Bounds on the spin states of ions of spin 1/2 and 3/2 joined by a ligand at 90°

The cluster has six orbitals and eight electrons, with model parameters in eV:
- ion A: orbital d₁ at ε = −5; U = 8
- ligand L: orbitals x and y at ε = −6; U = 4, J = 1.2
- ion B: orbitals d₁, d₂ and d₃ at ε = −17; U = 8, J = 1
Each atom has Σ εᵢnᵢ + U Σ nᵢ↑nᵢ↓, plus Kanamori's (U − 5J/2)nᵢnⱼ − 2J Sᵢ·Sⱼ + J(c†ᵢ↑c†ᵢ↓cⱼ↓cⱼ↑ + h.c.) for each pair of its orbitals. The hopping −t Σσ (c†ᵢσ cⱼσ + h.c.) has t = 0.57 for A(d₁)–L(x), A(d₁)–L(y) and B(d₁)–L(y); t = −0.57 for B(d₁)–L(x); t = 0.1 for A(d₁)–B(d₁).

E(S) is this finite model's lowest energy with total spin S, measured from −53 eV, the rounded minimum without hopping. Which spin is lowest, and how much of the Hilbert space does a proof need?

Bounds are rounded outwards (lower ones down, upper ones up, after a tiny safety margin that can shift even round values). Differences and percentages come from the printed numbers.

Write n(s) for an atom with n electrons and spin s. The atomic multiplets used below are
- A: 0(0) at 0; 1(1/2) at −5; 2(0) at −2
- L: 2(1) at −11.6; 2(0) at −9.2 and −6.8; 3(1/2) at −12; 4(0) at −12
- B: 2(1) at −29; 3(3/2) at −36; 3(1/2) at −33; 4(1) at −33; 4(0) at −31

Sort the states of spin S into classes by the multiplet on each atom. If a state's parts have lengths xₖ, then ⟨H⟩ ≥ Σ fₖxₖ² − 2Σ τₖₗxₖxₗ, where fₖ is class k's atomic energy and τₖₗ, for l < k, is the norm of the hopping between two classes. So this comparison matrix's lowest eigenvalue bounds E(S) from below. H also conserves the parity of the electron count in each of {A(d₁), L(x), L(y), B(d₁)}, B(d₂) and B(d₃), so each parity sector can have its own matrix, and E(S) is at least the least of their bounds. Numerically a lowest state lies in (even, odd, odd) for S = 1 and 2. There the matrix has 12 classes for S = 1 and four classes for S = 2.

class | A L B | f | τ to earlier rows, S = 1 | τ to earlier rows, S = 2 | x² at the bound, S = 2 | true weight
1 | 1(1/2) 4(0) 3(3/2) | 0 | – | – | 0.880 | 0.885
2 | 1(1/2) 3(1/2) 4(1) | 3 | 0.806 to 1 | 0.806 to 1 | 0.059 | 0.056
3 | 1(1/2) 4(0) 3(1/2) | 3 | 0.806 to 2 | no such state | – | –
4 | 2(0) 3(1/2) 3(3/2) | 3 | 0.806 to 1, 0.100 to 2 | 0.806 to 1, 0.100 to 2 | 0.058 | 0.056
5 | 1(1/2) 3(1/2) 4(0) | 5 | 0.806 to 3 | no such state | – | –
6 | 2(0) 3(1/2) 3(1/2) | 6 | 0.100 to 2, 0.806 to 3, 0.100 to 5 | no such state | – | –
7 | 2(0) 2(1) 4(1) | 6.4 | 0.806 to 2, 0.465 to 4, 0.658 to 6 | 0.806 to 2, 0.806 to 4 | 0.003 | 0.003
8 | 0(0) 4(0) 4(1) | 8 | 0.115 to 1, 1.14 to 2, 0.0817 to 3 | no such state | – | –
9 | 2(0) 2(1) 4(0) | 8.4 | 0.806 to 5, 0.806 to 6 | no such state | – | –
10 | 2(0) 2(0) 4(1) | 8.8 | 0.806 to 2, 0.658 to 4, 0.465 to 6 | no such state | – | –
11 | 2(0) 4(0) 2(1) | 10 | 0.115 to 1, 0.0817 to 3, 0.931 to 4, 0.658 to 6 | no such state | – | –
12 | 2(0) 2(0) 4(1) | 11.2 | 0.806 to 2, 0.658 to 4, 0.465 to 6 | no such state | – | –

With their entries unrounded, the matrices' lowest eigenvalues are at least −0.48356 and −0.41585. Next, keep all states below a cut in f. Alone they give an upper bound. Keeping their coupling to the rest, whose own block is replaced by floors from its comparison matrix, gives a lower bound. For S = 2 the cuts keep 1, 9, 12 and 15 of 15 states. The last row is a verified diagonalization, and the others took 0.3 s in all.

method | E(1) | E(2)
classes by charge alone | ≥ −0.68441 | ≥ −0.41932
classes by multiplet | ≥ −0.50926 | ≥ −0.41932
classes by multiplet and parity | ≥ −0.48356 | ≥ −0.41585
cut at 1 eV | [−0.484, 0.001] | [−0.416, 0.001]
cut at 6 eV | [−0.40482, −0.38420] | [−0.40476, −0.38433]
cut at 10 eV | [−0.40397, −0.40268] | [−0.40476, −0.40475]
cut at 16 eV | [−0.40397, −0.40396] | [−0.40476, −0.40475]
all states | [−0.403967, −0.403966] | [−0.404755, −0.404754]

For S = 2 the multiplet bound in the sector shown misses the last row's upper end by 0.011096 eV, or 2.7% of |E(2)|, which measures the gain from hopping. Making the true state's couplings between classes all negative changes nothing, so the slack comes from its parts not attaining the norms and floors. The ground state is a quintet, as the same diagonalization puts the spins not shown at or above 1.927 eV, and the triplet is 0.787 to 0.789 meV higher. Given its upper bound, the rows down to the cut at 10 eV already exclude the other spin shown. Comparing the bounds by multiplet and parity with each other would wrongly favour S = 1.

With every hopping scaled, the bound by multiplet and parity and a numerical eigenvector give these brackets.

factor | E(1) | E(2) | width/|E(2)|
0.25 | [−0.02781, −0.02711] | [−0.02717, −0.02694] | 0.85%
0.5 | [−0.1140, −0.1067] | [−0.1081, −0.1063] | 1.7%
1.5 | [−1.144, −0.843] | [−0.879, −0.849] | 3.5%
2 | [−2.064, −1.380] | [−1.450, −1.396] | 3.9%